Two electrons in an oblate quantum dot

Two electrons in a trap with frequencies 1, 1 and 3 have the relative Hamiltonian H = p² + ¼[x² + y² + 9z²] + λ/r on ℝ³, in oscillator units, with λ = 14. E₁ ≤ E₂ ≤ … are its triplet levels that are odd in z, with angular momentum 0 about that axis.

Bounds, including ρ, are rounded outwards (lower ones down, upper ones up). Gaps come from the printed numbers.

At λ = 0, the levels 3(i + ½) + (j + 1), with i odd and j = 0, 2, …, begin with 5.5 at (1, 0), 7.5 at (1, 2), 9.5 at (1, 4), 11.5 at (1, 6), 11.5 at (3, 0), 13.5 at (1, 8), 13.5 at (3, 2), 15.5 at (1, 10), 15.5 at (3, 4) and 17.5 at (1, 12). The tangent 14/r ≥ 21/3.09 − 7r²/3.09³ takes 0.9490 off each squared trap frequency, leaving modes 2.8374 and 0.2258. So E₁ ≥ 11.278 from 6.7961 + 1.5 × 2.8374 + 1 × 0.2258 and E₂ ≥ 11.729 from 6.7961 + 1.5 × 2.8374 + 3 × 0.2258.

Trial functions are rᵏ Y(l, m = 0) exp(−0.425r²), with θ the angle from the z axis and |l| ≤ k ≤ D. H sends rᵏ to [l(l + 1) − k(k + 1)]rᵏ⁻² + λrᵏ⁻¹ + (1.7k + 2.55)rᵏ + (−0.4725 + 2 cos²θ)rᵏ⁺², and between l = 1, 3 and 5, cos²θ has diagonal 3/5, 23/45, 59/117 and couplings √(12/175) and √(400/6237).

Levels rise with λ, and if Eₙ₊₁ ≥ ρ, a state with mean η < ρ and variance σ² proves Eₙ ≥ η − σ²/(ρ − η). So start from E₁₀ ≥ 17.5, and raise λ while the Ritz value of E₉ (D = 28) stays under that.
λ | Ritz values just below η | η − σ²/(ρ − η) | from here on
4.75 | 14.05, 15.13, 15.64, 17.00 | 17.37819 − 0.00174/(17.5 − 17.37819) | E₉ ≥ 17.363
5.75 | 13.68, 14.50, 15.47, 16.08 | 17.3133 − 0.0097/(17.363 − 17.3133) | E₈ ≥ 17.118
8 | 12.90, 14.52, 15.46, 16.23 | 17.0110 − 0.00042/(17.118 − 17.0110) | E₇ ≥ 17.007
10 | 12.14, 13.70, 15.27, 16.23 | 16.9099 − 0.0028/(17.007 − 16.9099) | E₆ ≥ 16.881
11.5 | 11.10, 12.70, 14.28, 15.82 | 16.7792 − (7.8×10⁻⁵)/(16.881 − 16.7792) | E₅ ≥ 16.778
14 | 11.97, 13.59, 15.19 | 16.7300 − 0.00097/(16.778 − 16.7300) | E₄ ≥ 16.709

At λ = 14, take ρ = 16.709. On the lowest three Ritz vectors, each negative eigenvalue μ of H − ρ against (H − ρ)² gives one of Lehmann's lower bounds ρ + 1/μ, from E₃ down. E₁'s gap is relative to its Coulomb shift 6.47.
D | functions | E₃ | E₂ | E₁ | σ² for E₁ | gap | time
4 | 6 | [12.92, 19.51] | ≤ 16.720 | ≤ 13.411 | 5.1 | – | 7 ms
6 | 12 | [13.48, 17.62] | [10.79, 15.09] | ≤ 12.525 | 3.1 | – | 10 ms
8 | 20 | [13.88, 16.54] | [11.86, 14.28] | [−11.08, 12.16] | 1.6 | 359% | 10 ms
12 | 42 | [14.20, 15.50] | [12.72, 13.69] | [11.86, 11.98] | 0.20 | 1.9% | 20 ms
16 | 72 | [14.84, 15.23] | [13.545, 13.598] | [11.9632, 11.9657] | 0.010 | 0.039% | 40 ms
24 | 156 | [15.1857, 15.1877] | [13.590511, 13.590585] | [11.9652434, 11.9652450] | 7.0×10⁻⁶ | 2.5×10⁻⁵% | 0.10 s
32 | 272 | [15.1875697, 15.1875715] | [13.590578136, 13.590578172] | [11.965244773, 11.965244775] | 1.9×10⁻⁹ | 3.1×10⁻⁸% | 0.22 s
Neither 7.5 nor 11.729 could have served as Temple's ρ for E₁. E₁'s trial state has weights 0.2301, 0.4233, 0.2406, 0.0810, 0.0201, 0.0041, 0.0007, 0.0001 in l = 1, 3, 5, 7, 9, 11, 13, 15, and under 0.0001 in each other l.